Planar squeezing of a spin 50: bounds from sums of squares

How closely can a spin have both S_x = 49 and S_y = 0? The mean of (S_x − 49)² + 4 S_y² is that of H + 2401. On the 101 states of S = 50, with [S_x, S_y] = iS_z,
H = S_x² + 4 S_y² − 98 S_x.
Bound the lowest eigenvalue E.

Bounds are rounded outwards (lower ones down, upper ones up). Gaps and percentages come from the printed numbers, unless stated otherwise.

A coherent state along the unit vector n has ⟨S_x²⟩ = 2475 n_x² + 25, so ⟨H⟩ = 2475 n_x² + 9900 n_y² − 4900 n_x + 125. At n = (√0.9804, 0, 0.14), E ≤ −2300.2. At the unrounded minimum the curvatures of ⟨H⟩/S are 1.990 and 396.0, so harmonic fluctuations would lower its −2300.25 by (√396.0 − √1.990)²/4, to −2385.71 (uncertified). With m the projection on the unrounded best n, the states m = 49 and 48 lie 199 and 396 above m = 50, and |⟨50|H|48⟩| ≈ 140. Mixing m ≥ 48 gives E ≤ −2344.75, m ≥ 46 gives E ≤ −2360.99, m ≥ 42 gives E ≤ −2373.51 and m ≥ 34 gives E ≤ −2380.33.

Berezin–Lieb. H is an integral over coherent-state projectors, which resolve the identity, of a function found by S_x → 51 n_x and S_x² → 51·51.5 n_x² − 25.5. So E is at least that function's minimum on the sphere. The function is 2626.5 n_x² + 10506 n_y² − 4998 n_x − 127.5. Completing squares, E ≥ −127.5 − 2499²/2626.5 ≥ −2505.2.

Real squares. No multiple of the Casimir S_x² + S_y² + S_z² = 2550 is needed. Completing each square, E ≥ 0 − 49² ≥ −2401.0. Equality would need the sharp values S_x = 49 and S_y = 0, against ΔS_y ΔS_z ≥ |⟨S_x⟩|/2 = 24.5.

Complex squares are positive too, and bring in the commutators:
A = 1.03 S_x − 48.83, A†A = 1.0609 S_x² − 100.5898 S_x + 2384.3689,
B = 0.03 S_z − 0.34 iS_y, B†B = 0.1156 S_y² + 0.0009 S_z² − 0.0102 S_x.
With 0.03 times the Casimir,
H + 76.5 = 1.03 S_x² + 4.03 S_y² + 0.03 S_z² − 98 S_x = A†A/1.03 + B†B/0.03 + r S_y² − 48.83²/1.03,
where r = 4.03 − 0.34²/0.03 ≈ 0.18 > 0. So E ≥ −76.5 − 48.83²/1.03 ≥ −2391.43.

Diagonalization gives E ≤ −2381.7104, which is about 81.5 below the best coherent state's −2300.25. Gaps are shares of that 81.5. The ground state's unrounded moments give ⟨A†A/1.03⟩ ≈ 7.3, ⟨B†B/0.03⟩ ≈ 1.9 and ⟨r S_y²⟩ ≈ 0.59. The harmonic estimate is too low by 4.9%. The best sums of squares of polynomials of degree d in the spin give these bounds, beside the (uncertified) moments of their dual solutions. Each row has its own certificate, which isn't printed, so d = 1 can beat the rounded squares above.
d | operators | E ≥ | gap | ⟨S_x²⟩ | ⟨S_y²⟩ | ⟨S_z²⟩ | ⟨S_x⟩ | time
1 | 4 | −2391.0207 | 11% | 2259.55 | 1.96 | 288.49 | 47.53 | 20 ms
2 | 9 | −2381.7704 | 0.074% | 2359.90 | 3.31 | 186.79 | 48.52 | 50 ms
3 | 16 | −2381.7114 | 0.0012% | 2361.38 | 3.32 | 185.30 | 48.53 | 0.1 s
exact | – | −2381.7105 | – | 2361.42 | 3.32 | 185.26 | 48.53 | –

For other spins, with the linear terms multiplied by S/50, the energy, that scale and each method's gap are below. The row S = 50 uses the figures above, and the others unrounded ones.
S | E ≤ | scale | Berezin–Lieb | real squares | d = 1 | d = 2
25/2 | −142.4 | 17.4 | 207% | 44% | 21% | 0.056%
25 | −588.0 | 38.0 | 173% | 32% | 15% | 0.064%
50 | −2381.7 | 81.5 | 152% | 24% | 11% | 0.074%
100 | −9573.5 | 171 | 138% | 18% | 9.5% | 0.11%